Carrying a lower bound's operators from one molecule to another: 4 electrons in 5 orbitals of the molecule C=BCC

The molecule C₃H₇B (SMILES C=BCC, with its heavy atoms numbered from the left). Its heavy atoms lie in the xy plane. Bond lengths in Å: C1–B 1.38; C1–H6 1.08. We keep 4 electrons in 5 localized RHF/6-31G orbitals, and freeze the other 26. Filled in the mean field: 1 = σ(C1–H6), 2 = π(C1–B). Empty: 3 = pz(B), 4 = π*(C1–B), 5 = σ*(C1–H6).

Let a_p and b_p remove an up and a down electron from orbital p, and E_pq = a_p†a_q + b_p†b_q. Then H = Σ h_pq E_pq + ½ Σ (pq|rs) (E_pq E_rs − δ_qr E_ps) is defined by these rounded integrals, with h_pq = h_qp and (pq|rs) = (qp|rs) = (rs|pq). Any others are set to zero. That can drop small repulsion integrals, apart from their mean field, which we add to h. With that and the rounding, this H is only a model of the active space. Energies are in millihartree.
h11 = −2059, h22 = −1496, h33 = −1011, h44 = −1121, h55 = −1176, h13 = 85, h15 = −142, h24 = −255, h35 = −64
(11|11) = 666, (11|22) = 387, (11|33) = 279, (11|44) = 363, (11|55) = 635, (22|22) = 432, (22|33) = 353, (22|44) = 421, (22|55) = 386, (33|33) = 486, (33|44) = 398, (33|55) = 274, (44|44) = 451, (44|55) = 363, (55|55) = 652
(12|12) = 23, (13|13) = 18, (14|14) = 20, (15|15) = 156, (23|23) = 10, (24|24) = 116, (25|25) = 15, (34|34) = 17, (35|35) = 6, (45|45) = 15
(11|13) = −69, (11|24) = 114, (11|35) = −8, (22|13) = −8, (22|15) = 79, (22|24) = 48, (22|35) = −13, (33|13) = 28, (33|15) = 42, (33|24) = −63, (33|35) = −6, (44|15) = 78, (44|24) = 6, (44|35) = −14, (55|13) = −64, (55|15) = −14, (55|24) = 116, (55|35) = −7
(12|14) = 20, (12|25) = 16, (12|34) = −5, (12|45) = 16, (13|15) = 3, (13|24) = −28, (13|35) = 3, (14|23) = −3, (14|25) = 15, (14|45) = 16, (15|24) = 38, (15|35) = −26, (23|34) = −11, (24|35) = −8, (25|34) = −3, (25|45) = 15, (34|45) = −2

E₀ is the lowest energy of this finite-basis H for 4 electrons with total spin 0. ⟨H⟩ is linear in the moments γ_pq = ⟨E_pq⟩ and Γ(pq|rs) = ⟨E_pq E_rs⟩ − δ_qr γ_ps, the spin-free one- and two-electron reduced density matrices (RDMs). As H is real, we can take the state to be real, with γ_pq = γ_qp and Γ(pq|rs) = Γ(rs|pq) = Γ(qp|sr). Minimizing ⟨H⟩ over all values of the moments that meet a chosen set of necessary conditions is a semidefinite program, and gives a lower bound (the variational 2-RDM method, or bootstrap).

Our operators are the excitations E_pq, the triplet excitations M_pq = √6 b_p†a_q, the singlet pairs S_pq = b_q a_p + b_p a_q, the triplet pairs T_pq = √6 a_q a_p, the hole pairs S† and T†, and c_p = √2 a_p and c†. The square roots only clear fractions. Averaging a state over all directions of its spin leaves γ and Γ unchanged, so we always do so, for trial states too. Then γ and Γ determine the averages of our operators' products. Normal ordering gives
⟨E_pq†E_rs⟩ = δ_pr γ_qs + Γ(qp|rs)
⟨M_pq†M_rs⟩ = 3δ_pr γ_qs − Γ(qp|rs) − 2Γ(qs|rp)
⟨S_pq†S_rs⟩ = Γ(pr|qs) + Γ(ps|qr)

The N-representability conditions that we impose are:
- Sum rules, two for the number of electrons and one for the total spin: Σ γ_pp = 4, Σ_r Γ(pq|rr) = 3γ_pq and Σ_r Γ(pr|rq) = 0.
- Box bounds: 0 ≤ γ_pp ≤ 2, 0 ≤ Γ(pp|qq) ≤ 4, and any other γ is within ±1 and Γ within ±2.
- ⟨A†A⟩ ≥ 0 for each single operator A above.
- The square O†O has ⟨O†O⟩ ≥ 0 for every real combination O of the operators in a chosen basis, so that their moment matrix ⟨A†B⟩ is positive semidefinite. It has a block for each type of operator, and the constant 1 counts as type E. Complete blocks give the P (S, T), Q (S†, T†) and G (E, M) conditions.

This H is small enough to diagonalize, so we do that first. To make a trial state, we take the main kets of the exact lowest state, and optimize and round their amplitudes. This trial state, which we don't normalize, gives an upper bound. In its kets, pq creates the singlet pair a_p†b_q† + a_q†b_p†, and pp creates a_p†b_p†.
ψ = 200|11 22⟩ − 33|11 44⟩ − 18|22 55⟩ + 4|12 45⟩ + 4|13 24⟩ − 3|11 24⟩ + 3|44 55⟩ − 2|11 33⟩ − 2|22 33⟩ − 2|22 35⟩ − 2|22 44⟩ + |13 44⟩ − |15 24⟩
Its energy is U ≈ −4547.865, and its correlation energy, counted from its first ket, is 38. The orbitals hold 1.98, 1.94, 0.00, 0.06 and 0.02 electrons. By the gap we mean U minus the lower bound, and by a gain or loss a rise or fall of the lower bound. We also solve with complete blocks beforehand, and use that bound and E₀ to judge our progress and decide when to stop.

We start from the 78 operators that come nearest to annihilating ψ, and add 4 by a quick search that, after each solve, takes the candidate with the highest estimated gain per operator. That gives this basis:
Block E: all but the constant, E11, E22, E31, E41 and E51
Block M: all but M31, M32, M41, M42, M51 and M52
Block S: all but S12 and S22
Block S†: all but S33†, S34†, S35†, S44†, S45† and S55†
Block T: all but T12
Block T†: all but T34†, T35† and T45†
Block c: c3, c4, c5
Block c†: c1†, c2†
The bound is then −4582.8.

At each step we look for single operators or small groups that would rule out the current minimizer, and shortlist them, mainly by cheap estimates that use ψ. We try each candidate by solving again, and keep the one that raises the bound most per operator. Those that we show or work through are picked afterwards: the winner, and a sample that favours large gains and violations. Choices are made before rounding, and ties or very near ties are broken arbitrarily. Gains, losses and computed bounds follow from the rounded gaps, so a very small gain or loss shows as zero. Moments, matrix entries, weights and other diagnostics are each rounded from unrounded values, so they can disagree in the last digits, or show as zero when small. Numbers are computed in floating point unless they are called proved. Proved bounds are rounded outwards, and the windows between them come from the printed numbers, as do percentages. By the minimizer we mean the optimal moments, taken near their analytic centre if they aren't unique.

The dual solution is a certificate: it writes ⟨H⟩ as the bound plus nonnegative terms, such as weighted squares. A term's slack is its value in ψ, so the slacks add up to the gap and show where the bound, or ψ, falls short. In a tight certificate, an operator's square can therefore have a large weight only if the operator nearly annihilates ψ. A certificate's split into squares isn't unique, so squares that we quote in different places can come from different splits. If a square averages to −v at the minimizer, forcing it up to zero should raise the bound by about kv²/2, where k is its stiffness. A new operator often gains more than that, since it allows other squares too. One extra solve gives the stiffness of every square: 1/k = gᵀ(∇²Φ)⁻¹g, where g is the gradient of that average with respect to the independent moments, and Φ = −μ Σ log det is the interior-point solver's barrier, summed over the blocks and scalar inequalities, at the central path's point with μ = gap/200. These estimates can be a poor guide, so we leave them out of a step's table, or its set of worked examples, if that has an estimate far above the gap.

Step 1. The gap is 34.9. We try 21 candidates, and show 6.
The off-diagonal moments that lower the minimizer's energy most, relative to ψ, are Γ(15|22) = −0.15 (0.00 in ψ; coefficient 158 in ⟨H⟩, counting every term with this moment), Γ(24|24) = −0.50 (−0.32 in ψ; coefficient 116 in ⟨H⟩), Γ(11|24) = −0.13 (−0.05 in ψ; coefficient 228 in ⟨H⟩) and Γ(15|15) = −0.28 (−0.18 in ψ; coefficient 156 in ⟨H⟩).
add | lowest eigenvector of the enlarged matrix | eigenvalue −v | eigenvector's square in ψ | k | kv²/2 | gain
E51 | 0.7 E15 + 0.6 E24 + 0.2 E42 + 0.2 E51 + … | −0.060 | 0.045 | 3400 | 6.1 | 7.3
M42 | 0.9 M24 + 0.4 M15 − 0.3 M42 − 0.2 M13 + … | −0.42 | 0.10 | 63 | 5.6 | 8.4
S12 | 0.9 S45 − 0.4 S34 + 0.3 S12 + 0.2 S25 + … | −0.13 | 0.081 | 570 | 4.8 | 7.1
S22 | 0.9 S44 + 0.3 S33 + 0.3 S22 + 0.2 S35 + … | −0.30 | 0.068 | 150 | 6.8 | 11.4
S44† | 0.9 S22† + 0.3 S44† + 0.2 S11† − 0.03 S24† + … | −0.24 | 0.036 | 120 | 3.5 | 4.4
S55† | 0.8 S11† + 0.4 S22† − 0.3 S15† + 0.1 S55† + … | −0.080 | 0.047 | 680 | 2.2 | 5.3
We keep S22, which takes a singlet pair from π(C1–B). To see why S44 and S22 go together, note that S44|11 44⟩ = S22|11 22⟩. These kets have amplitudes −33 and 200 in ψ, so they cancel in S44 + 0.17 S22. Its square averages to 0.0007 in ψ, against 0.11 for S44 alone. The new certificate has S22 in the square of S44 + 0.17 S55 + 0.16 S22 + 0.13 S33 + …, with weight 128, and its cross terms with S22 supply 80 of the coefficient 116 of Γ(24|24) in ⟨H⟩.

In tables, O combines the new operators, and perhaps some already in the basis, so that its square has a negative average at the minimizer.

Steps 2 to 7, showing only what we keep:
step | gap | add | O | ⟨O†O⟩ | in ψ | gain
2 | 23.52 | S12 | S45 + 0.2 S12 | −0.11 | 0.046 | 9.27
3 | 14.25 | E51 | E15 + 0.9 E24 + 0.2 E42 + 0.2 E51 | −0.085 | 0.018 | 3.72
4 | 10.53 | S55† | S11† + 0.1 S55† | −0.019 | 0.0020 | 2.25
5 | 8.28 | E31 | E24 − 0.6 E13 + 0.2 E42 − 0.1 E31 | −0.013 | 0.0094 | 1.33
6 | 6.95 | M42, M51 | M15 + 0.9 M24 − 0.2 M42 − 0.2 M51 | −0.14 | 0.059 | 1.67
7 | 5.28 | S44† | S11† + 0.8 S22† + 0.2 S44† + 0.1 S55† | −0.060 | 0.016 | 0.85

With 8 operators added, the gap is 4.43. We stop here, and accept this gap against the 1.991 that complete blocks would leave. We try removing each operator in turn, and drop 36 that add little. We keep these, with a gap of 4.79:
Block E: all but the constant, E11, E22, E23, E34, E35, E41, E43, E53 and E55
Block M: M11, M13, M15, M22, M24, M35, M42, M51, M53
Block S: all but S14 and S25
Block S†: S11†, S13†, S15†, S22†, S24†, S44†, S55†
Block T: all but T12

The sum-of-squares certificate for the conditions that we chose, rounded to rational numbers and verified in exact arithmetic, proves E₀ ≥ −4552.66. These are some of its main squares:
weight | operator | slack
274 | E15 + 0.22 E24 − 0.13 E13 + 0.1 E51 + … | 0.17
102 | E24 − 0.56 E13 − 0.28 E33 + 0.2 E42 + … | 0.54
67 | M15 + 0.23 M13 + 0.2 M24 + 0.16 M11 + … | 0.25
48 | S44 − 0.82 S24 + 0.13 S22 + 0.04 S13 + … | 0.21
Note that E15|22 55⟩ = E51|11 22⟩. These kets have amplitudes −18 and 200 in ψ, so they cancel in E15 + 0.09 E51. Its square averages to 0.0020 in ψ, against 0.018 for E15 alone.
Note that E24|11 44⟩ = E42|11 22⟩. These kets have amplitudes −33 and 200 in ψ, so they cancel in E24 + 0.17 E42. Its square averages to 0.0060 in ψ, against 0.059 for E24 alone.
Since M15 takes an electron from the nearly empty σ*(C1–H6), it nearly annihilates ψ, and its square averages to only 0.051 there.

With the trial state, we have proved −4552.66 ≤ E₀ ≤ −4547.86, a window of 4.80, or 13% of ψ's correlation energy. Our earlier diagonalization gave E₀ ≈ −4548.11, so the lower bound is off by 4.55 and the upper by 0.25.

The next molecule: Vinylborane (C₂H₅B, SMILES C=CB, with its heavy atoms numbered from the left), turned about its C1–C2 bond so that the dihedral H4–C1–C2–B is 20° (from 0°). Bond lengths in Å: C1–C2 1.33; C1–H4 1.08. We keep 4 electrons in 5 localized RHF/6-31G* orbitals, and freeze the other 18. Filled in the mean field: 1 = σ(C1–H4), 2 = π(C1–C2). Empty: 3 = p(B), 4 = π*(C1–C2), 5 = σ*(C1–H4). We choose molecules whose active orbitals, when localized, have the same pattern of σ and π bonds, if any. We number each one's orbitals to match the last as well as we can, by their integrals and mean-field density, and carry each operator over by those numbers. H now has these integrals:
h11 = −2089, h22 = −1505, h33 = −729, h44 = −1299, h55 = −1169, h12 = 18, h13 = 4, h14 = 5, h15 = −129, h23 = 132, h24 = −181, h34 = 129, h35 = −8, h45 = −23
(11|11) = 705, (11|22) = 353, (11|33) = 199, (11|44) = 406, (11|55) = 648, (22|22) = 431, (22|33) = 270, (22|44) = 452, (22|55) = 352, (33|33) = 466, (33|44) = 258, (33|55) = 197, (44|44) = 507, (44|55) = 405, (55|55) = 648
(12|12) = 15, (14|14) = 26, (15|15) = 157, (23|23) = 30, (24|24) = 129, (25|25) = 10, (34|34) = 13, (45|45) = 19
(11|13) = −4, (11|14) = −5, (11|15) = 6, (11|23) = −43, (11|24) = 107, (11|34) = −28, (11|45) = −2, (22|12) = −2, (22|15) = 67, (22|23) = −49, (22|24) = −13, (22|34) = 7, (22|45) = −2, (33|13) = 2, (33|14) = 2, (33|15) = 13, (33|23) = 49, (33|24) = −45, (33|34) = 13, (33|35) = −2, (44|12) = −2, (44|14) = −2, (44|15) = 89, (44|23) = −62, (44|24) = 5, (44|34) = 4, (44|45) = −3, (55|13) = −4, (55|14) = −4, (55|15) = −9, (55|23) = −45, (55|24) = 102, (55|34) = −27, (55|45) = −2
(12|13) = −4, (12|14) = 19, (12|25) = 10, (12|35) = −3, (12|45) = 14, (13|14) = −5, (13|25) = −3, (13|45) = −4, (14|25) = 13, (14|35) = −4, (14|45) = 20, (15|23) = −17, (15|24) = 35, (15|34) = −9, (15|35) = −2, (23|24) = −7, (24|34) = −38, (25|35) = −3, (25|45) = 13, (35|45) = −4

As before, we first diagonalize H, solve with complete blocks, and make a trial state:
ψ = 500|11 22⟩ − 96|11 44⟩ − 43|22 55⟩ + 19|11 34⟩ − 15|11 33⟩ + 9|12 45⟩ + 9|44 55⟩ − 7|22 44⟩ + 6|11 24⟩ − 5|11 23⟩ + 4|15 23⟩ − 3|11 45⟩ − 3|15 24⟩ − 2|12 35⟩ + 2|15 44⟩ − 2|34 55⟩
Its energy is U ≈ −4713.070, and its correlation energy, counted from its first ket, is 43. The orbitals hold 1.98, 1.92, 0.01, 0.08 and 0.02 electrons, each rounded separately.

With the same 54 operators, the bound is −4787.8 and the gap is 74.7. This is what removing some of them would lose, for the last H and for this one:
operator | loss before | loss now
E14 | 0.67 | 13.8
E24 | 11.49 | 10.4
E31 | 1.87 | 0.5
S12 | 0.36 | 6.5
S44 | 45.0 | 184.0
S15† | 0.46 | 0.2
S22† | 0.76 | 0.7
T14 | 1.18 | 36.6

Step 1. The gap is 74.7. We try 37 candidates, and show 10.
Slack in each block or other part of the certificate, leaving out any that rounds to zero: E 70, S 3, S† 1, T 1.
Terms with most slack, taking at most one from each block: the square of E51 − 0.95 E32 + 0.86 E24 + 0.83 E15 + … with weight 21 has 66.
(a) The minimizer has Γ(15|32) = 1.96 (−0.01 in ψ; coefficient −34 in ⟨H⟩), γ33 = 0.01, γ55 = 0.01, Γ(15|51) = 0.00 and Γ(23|32) = 0.00. For O = E15 − E23,
⟨O†O⟩ = [γ55 + Γ(15|51)] + [γ33 + Γ(23|32)] − 2Γ(15|32) = 0.01 + 0.01 − 3.92 = −3.90, against 0.04 in ψ.
Adding E23 gains 67.6.
(b) The minimizer has Γ(12|35) = 1.96 (0.01 in ψ; coefficient −6 in ⟨H⟩), γ22 = 1.93, Γ(11|22) = 3.85, Γ(12|21) = −1.92, Γ(33|55) = 0.01 and Γ(35|53) = −0.01. For O = M12 + M53,
⟨O†O⟩ = [3γ22 − 2Γ(11|22) − Γ(12|21)] + [3γ33 − 2Γ(33|55) − Γ(35|53)] − 2[Γ(12|35) + 2Γ(15|32)] = 0.01 + 0.02 − 11.76 = −11.73, against 0.1 in ψ.
Adding M12 gains 68.4.
(c) The minimizer has Γ(11|33) = 0.00, Γ(13|31) = 0.00, Γ(22|55) = 0.00 and Γ(25|52) = 0.00. For O = S13 − S25,
⟨O†O⟩ = [Γ(11|33) + Γ(13|31)] + [Γ(22|55) + Γ(25|52)] − 2[Γ(12|35) + Γ(15|32)] = 0.00 + 0.00 − 7.84 = −7.84, against 0.02 in ψ.
Adding S25 gains 67.1.
Gains from other candidates: E11 → 1.3; E35 → 66.5; E53 → 67.2; M21 → 67.1; M23 → 67.1; M32 → 3.7; S25† → 66.4.
We keep M12, which moves an electron from π(C1–C2) to σ(C1–H4) and flips its spin. Since M12 puts an electron into the nearly full σ(C1–H4), it nearly annihilates ψ, and its square averages to only 0.044 there. The new certificate has M12 in the square of M12 + 0.56 M53 + 0.2 M22 − 0.2 M13 + …, with weight 11, and its cross terms with M12 supply −24 of the coefficient −34 of Γ(15|32) in ⟨H⟩.

Step 2. The gap is 6.31. We try 37 candidates, and show 9.
Slack by part: E 2.5, M 1.0, S 1.3, S† 0.7, T 0.8.
Terms with most slack: the square of E45 + 0.61 E25 − 0.46 E12 − 0.37 E15 + … with weight 72 has 1.0; the square of S33 + 0.44 S44 − 0.42 S24 + 0.18 S22 + … with weight 49 has 0.6; the square of M12 + 0.56 M53 + 0.22 M22 − 0.2 M13 + … with weight 11 has 0.6.
add | eigenvector | −v | in ψ | k | kv²/2 | gain
E23 | 0.7 E23 − 0.6 E15 − 0.4 E24 − 0.1 E42 + … | −0.018 | 0.0067 | 4600 | 0.75 | 0.80
E41 | 0.6 E14 + 0.5 E45 − 0.4 E13 + 0.04 E41 + … | −0.0030 | 0.0073 | 36000 | 0.16 | 0.29
M32 | 0.8 M24 + 0.5 M22 + 0.3 M15 + 0.08 M32 + … | −0.032 | 0.016 | 360 | 0.18 | 1.19
M33 | 0.7 M24 + 0.5 M15 + 0.4 M33 + 0.4 M22 + … | −0.0048 | 0.0079 | 5900 | 0.07 | 0.14
M54 | 0.8 M13 + 0.5 M54 + 0.4 M53 + 0.1 M12 + … | −0.064 | 0.034 | 150 | 0.31 | 0.67
S14 | 0.8 S35 − 0.6 S14 − 0.1 S13 − 0.07 S45 + … | −0.058 | 0.022 | 230 | 0.39 | 0.71
S33† | 0.7 S22† − 0.6 S24† + 0.2 S11† + 0.05 S33† + … | −0.0071 | 0.010 | 11000 | 0.28 | 0.31
S34† | 0.8 S22† − 0.4 S24† + 0.4 S11† − 0.1 S34† + … | −0.030 | 0.014 | 1100 | 0.50 | 0.90
T12 | 0.9 T13 + 0.3 T14 + 0.2 T15 − 0.03 T12 + … | −0.0043 | 0.011 | 1400 | 0.01 | 0.04
We keep M32, which moves an electron from π(C1–C2) to p(B) and flips its spin. The new certificate has M32 in the square of M24 + 0.43 M22 + 0.23 M15 + 0.05 M32 + …, with weight 52, and its cross terms with M32 supply −2.6 of the coefficient −6 of Γ(13|25) in ⟨H⟩.

Step 3. The gap is 5.12. We try 37 candidates, and show 12.
(a) The minimizer has Γ(25|53) = −0.049 (0.00 in ψ; coefficient −6 in ⟨H⟩), γ55 = 0.023, Γ(25|52) = −0.008 and Γ(35|53) = −0.009. For O = E25 + E35,
⟨O†O⟩ = [γ55 + Γ(25|52)] + [γ55 + Γ(35|53)] + 2Γ(25|53) = 0.015 + 0.014 − 0.098 = −0.069, against 0.018 in ψ.
Adding E35 would give the enlarged matrix the lowest eigenvalue −0.037, whose eigenvector's square has stiffness 35, which suggests a gain of 0.02. It gains 0.25.
(b) The minimizer has Γ(15|43) = 0.055 (0.00 in ψ; coefficient −18 in ⟨H⟩), Γ(11|44) = 0.16, Γ(13|45) = 0.016, Γ(14|41) = −0.08 and Γ(33|55) = 0.010. For O = S35 − 0.6 S14,
⟨O†O⟩ = [Γ(33|55) + Γ(35|53)] + 0.36[Γ(11|44) + Γ(14|41)] − 1.2[Γ(13|45) + Γ(15|43)] = 0.001 + 0.029 − 0.085 = −0.055, against 0.027 in ψ.
Adding S14 would give eigenvalue −0.044 and stiffness 250, so we expect 0.24. It gains 0.60.
Gains from other candidates: E23 → 0.47; M23 → 0.28; M25 → 0.06; M54 → 0.41; M55 → 0.25; S12† → 0.05; S23† → 0.07; S33† → 0.20; S34† → 0.46; T12 → 0.05.
We keep S14, which takes a singlet pair from σ(C1–H4) and π*(C1–C2).

Step 4. The gap is 4.52. We try 39 candidates.
Slack by part: E 1.54, M 0.79, S 1.03, S† 0.47, T 0.69.
Terms with most slack: the square of E45 − 0.76 E12 − 0.69 E15 + 0.46 E21 + … with weight 38 has 0.8; the square of M53 + 0.91 M12 + 0.37 M22 + 0.37 M24 + … with weight 6.9 has 0.44; the square of T15 − 0.38 T24 − 0.09 T23 + 0.08 T25 + … with weight 103 has 0.42.
As a check, we then solve for each operator not yet in block E, with these gains: the constant → 0.02; E11 → 0.02; E22 → 0.03; E23 → 0.59; E34 → 0.05; E35 → 0.11; E41 → 0.16; E43 → 0.04; E53 → 0.20; E55 → 0.03.
And for each not yet in block M: M14 → 0.11; M21 → 0.04; M23 → 0.18; M25 → 0.04; M31 → 0.00; M33 → 0.06; M34 → 0.00; M41 → 0.06; M43 → 0.07; M44 → 0.05; M45 → 0.03; M52 → 0.01; M54 → 0.18; M55 → 0.22.
And for each not yet in block S: S25 → 0.28.
And for each not yet in block S†: S12† → 0.07; S14† → 0.12; S23† → 0.04; S25† → 0.00; S33† → 0.15; S34† → 0.44; S35† → 0.00; S45† → 0.02.
And for each not yet in block T: T12 → 0.03.
The best of these is also the best of our candidates. We keep E23, which moves an electron from p(B) to π(C1–C2). The new certificate has E23 in the square of E15 − 0.32 E23 + 0.16 E24 + 0.09 E42 + …, with weight 61, and its cross terms with E23 supply −3.4 of the coefficient −14 of Γ(23|24) in ⟨H⟩.

With 4 operators added, the gap is 3.93. We stop here, and accept this gap against the 1.897 that complete blocks would leave. We try removing each operator in turn, and drop E31, E52, M13, M35, M53 and S13†, which add little. The gap is then 4.08.

The sum-of-squares certificate for the conditions that we chose, rounded to rational numbers and verified in exact arithmetic, proves E₀ ≥ −4717.15. These are some of its main squares:
weight | operator | slack
304 | E15 + 0.14 E24 + 0.1 E51 − 0.1 E33 + … | 0.33
138 | S11† − 0.23 S15† + 0.09 S55† + 0.09 S24† + … | 0.12
112 | S55 − 0.4 S15 + 0.12 S44 + 0.09 S11 + … | 0.09
53 | M24 + 0.45 M22 + 0.22 M15 − 0.2 M42 + … | 0.18
Note that E15|22 55⟩ = E51|11 22⟩. These kets have amplitudes −43 and 500 in ψ, so they cancel in E15 + 0.086 E51. Its square averages to 0.0026 in ψ, against 0.017 for E15 alone.

With the trial state, we have proved −4717.15 ≤ E₀ ≤ −4713.06, a window of 4.09, or 10% of ψ's correlation energy. Our earlier diagonalization gave E₀ ≈ −4713.30, so the lower bound is off by 3.85 and the upper by 0.24.

The next molecule: The molecule C₄H₉B (SMILES CB=CCC, with its heavy atoms numbered from the left). Bond lengths in Å: B–C3 1.38; C3–H9 1.09. We keep 4 electrons in 5 localized RHF/6-31G orbitals, and freeze the other 34. Filled in the mean field: 1 = σ(C3–H9), 2 = π(B–C3). Empty: 3 = p(B), 4 = π*(B–C3), 5 = σ*(C3–H9). H now has these integrals:
h11 = −2053, h22 = −1494, h33 = −1018, h44 = −1125, h55 = −1179, h12 = 1, h13 = −81, h15 = −143, h24 = 253, h35 = 57, h45 = −1
(11|11) = 665, (11|22) = 385, (11|33) = 281, (11|44) = 368, (11|55) = 633, (22|22) = 431, (22|33) = 354, (22|44) = 423, (22|55) = 386, (33|33) = 487, (33|44) = 394, (33|55) = 277, (44|44) = 450, (44|55) = 371, (55|55) = 650
(12|12) = 22, (13|13) = 18, (14|14) = 20, (15|15) = 157, (23|23) = 11, (24|24) = 118, (25|25) = 15, (34|34) = 16, (35|35) = 6, (45|45) = 16
(11|13) = 68, (11|24) = −113, (11|35) = 8, (22|13) = 7, (22|15) = 79, (22|24) = −47, (22|35) = 12, (33|13) = −30, (33|15) = 40, (33|24) = 63, (33|35) = 4, (44|15) = 81, (44|24) = −14, (44|35) = 14, (55|13) = 63, (55|15) = −7, (55|24) = −118, (55|35) = 8
(12|14) = −19, (12|25) = 15, (12|34) = −5, (12|45) = −15, (13|15) = −2, (13|24) = −29, (13|35) = 3, (14|23) = −3, (14|25) = −14, (14|45) = 16, (15|24) = −40, (15|35) = 27, (23|34) = 11, (24|35) = −10, (25|34) = −3, (25|45) = −15, (34|45) = 2

As before, we first diagonalize H, solve with complete blocks, and make a trial state:
ψ = 100|11 22⟩ − 16|11 44⟩ − 9|22 55⟩ − 2|12 45⟩ + 2|13 24⟩ + 2|44 55⟩ + |15 24⟩ − |22 33⟩ + |22 35⟩ − |22 44⟩
Its energy is U ≈ −4539.983, and its correlation energy, counted from its first ket, is 38. The orbitals hold 1.98, 1.95, 0.00, 0.05 and 0.02 electrons.

With the same 52 operators, the bound is −4558.31 and the gap is 18.33. This is what removing some of them would lose, for the last H and for this one:
operator | loss before | loss now
E12 | 0.68 | 5.91
E13 | 0.90 | 11.18
E42 | 16.73 | 28.2
S11 | 23.13 | 44.0
S24 | 7.56 | 48.6
S22† | 1.16 | 0.23
T35 | 0.91 | 31.6

Step 1. The gap is 18.33. We try 40 candidates.
Slack by part: E 6.5, M 1.8, S 8.2, S† 0.5, T 1.3.
As a check, we then solve for each operator not yet in block E, with these gains: the constant → 0.71; E11 → 1.49; E22 → 0.08; E31 → 1.73; E34 → 1.87; E35 → 1.52; E41 → 0.24; E43 → 0.43; E52 → 0.33; E53 → 1.02; E55 → 0.73.
And for each not yet in block M: M13 → 10.44; M14 → 0.17; M21 → 0.01; M23 → 0.01; M25 → 0.06; M31 → 0.92; M33 → 1.03; M34 → 0.81; M35 → 1.33; M41 → 0.00; M43 → 0.00; M44 → 0.00; M45 → 0.00; M52 → 0.01; M53 → 0.19; M54 → 0.00; M55 → 0.86.
And for each not yet in block S: S25 → 3.90.
And for each not yet in block S†: S12† → 0.00; S13† → 10.16; S14† → 0.00; S23† → 0.00; S25† → 0.00; S33† → 1.52; S34† → 0.00; S35† → 0.34; S45† → 0.00.
And for each not yet in block T: T12 → 0.28.
The best of these is also the best of our candidates. We keep M13, which moves an electron from p(B) to σ(C3–H9) and flips its spin.

Step 2. The gap is 7.89. We try 34 candidates, and show 7.
add | eigenvector | −v | in ψ | k | kv²/2 | gain
E22 | 0.8 E13 − 0.5 E24 − 0.3 E33 + 0.05 E22 + … | −0.0078 | 0.017 | 3200 | 0.10 | 0.37
E31 | 0.8 E24 − 0.5 E13 + 0.2 E15 − 0.1 E31 + … | −0.026 | 0.017 | 5600 | 1.9 | 2.17
M33 | 0.5 M15 − 0.5 M24 + 0.4 M33 + 0.4 M11 + … | −0.010 | 0.0021 | 3100 | 0.16 | 0.26
M44 | 0.6 M15 − 0.5 M13 − 0.5 M44 + 0.4 M11 + … | −0.0069 | 0.0077 | 1900 | 0.05 | 0.14
S25 | 0.6 S45 − 0.6 S25 + 0.4 S34 + 0.2 S23 + … | −0.019 | 0.0076 | 39 | 0.01 | 0.24
S33† | 0.9 S11† + 0.3 S22† + 0.1 S24† + 0.06 S33† + … | −0.015 | 0.013 | 3100 | 0.35 | 0.71
T12 | 0.8 T34 − 0.4 T45 + 0.4 T23 − 0.06 T12 + … | −0.017 | 0.011 | 2800 | 0.40 | 1.07
We keep E31, which moves an electron from σ(C3–H9) to p(B). The new certificate has E31 in the square of E24 − 0.45 E13 + 0.28 E33 − 0.08 E31 + …, with weight 124, and its cross terms with E31 supply −20 of the coefficient −58 of Γ(13|24) in ⟨H⟩.

With 2 operators added, the gap is 5.72. We stop here, and accept this gap against the 2.546 that complete blocks would leave. We try removing each operator in turn, and drop E44, M12, M32 and S14, which add little. The gap is then 5.86.

The sum-of-squares certificate for the conditions that we chose, rounded to rational numbers and verified in exact arithmetic, proves E₀ ≥ −4545.85. These are some of its main squares:
weight | operator | slack
203 | E15 − 0.32 E24 + 0.23 E13 − 0.12 E33 + … | 0.1
119 | E24 − 0.42 E13 + 0.27 E33 + 0.19 E42 + … | 0.5
96 | S11† + 0.1 S55† − 0.08 S15† + 0.08 S22† + … | 0.2
73 | M15 + 0.39 M11 − 0.36 M13 − 0.17 M24 + … | 0.4
Note that E24|11 44⟩ = E42|11 22⟩. These kets have amplitudes −16 and 100 in ψ, so they cancel in E24 + 0.16 E42. Its square averages to 0.0064 in ψ, against 0.056 for E24 alone.

With the trial state, we have proved −4545.85 ≤ E₀ ≤ −4539.98, a window of 5.87, or 15% of ψ's correlation energy. Our earlier diagonalization gave E₀ ≈ −4540.79, so the lower bound is off by 5.06 and the upper by 0.81.

Here is a summary, with the gap that each H has if we give it the final basis, or complete blocks:
molecule | gap at first | added | dropped | kept | gap then | with the final basis | with complete blocks
1 | 34.9 | 8 | 36 | 54 | 4.79 | 5.29 | 1.991
2 | 74.7 | 4 | 6 | 52 | 4.08 | 20.79 | 1.897
3 | 18.33 | 2 | 4 | 50 | 5.86 | 5.86 | 2.546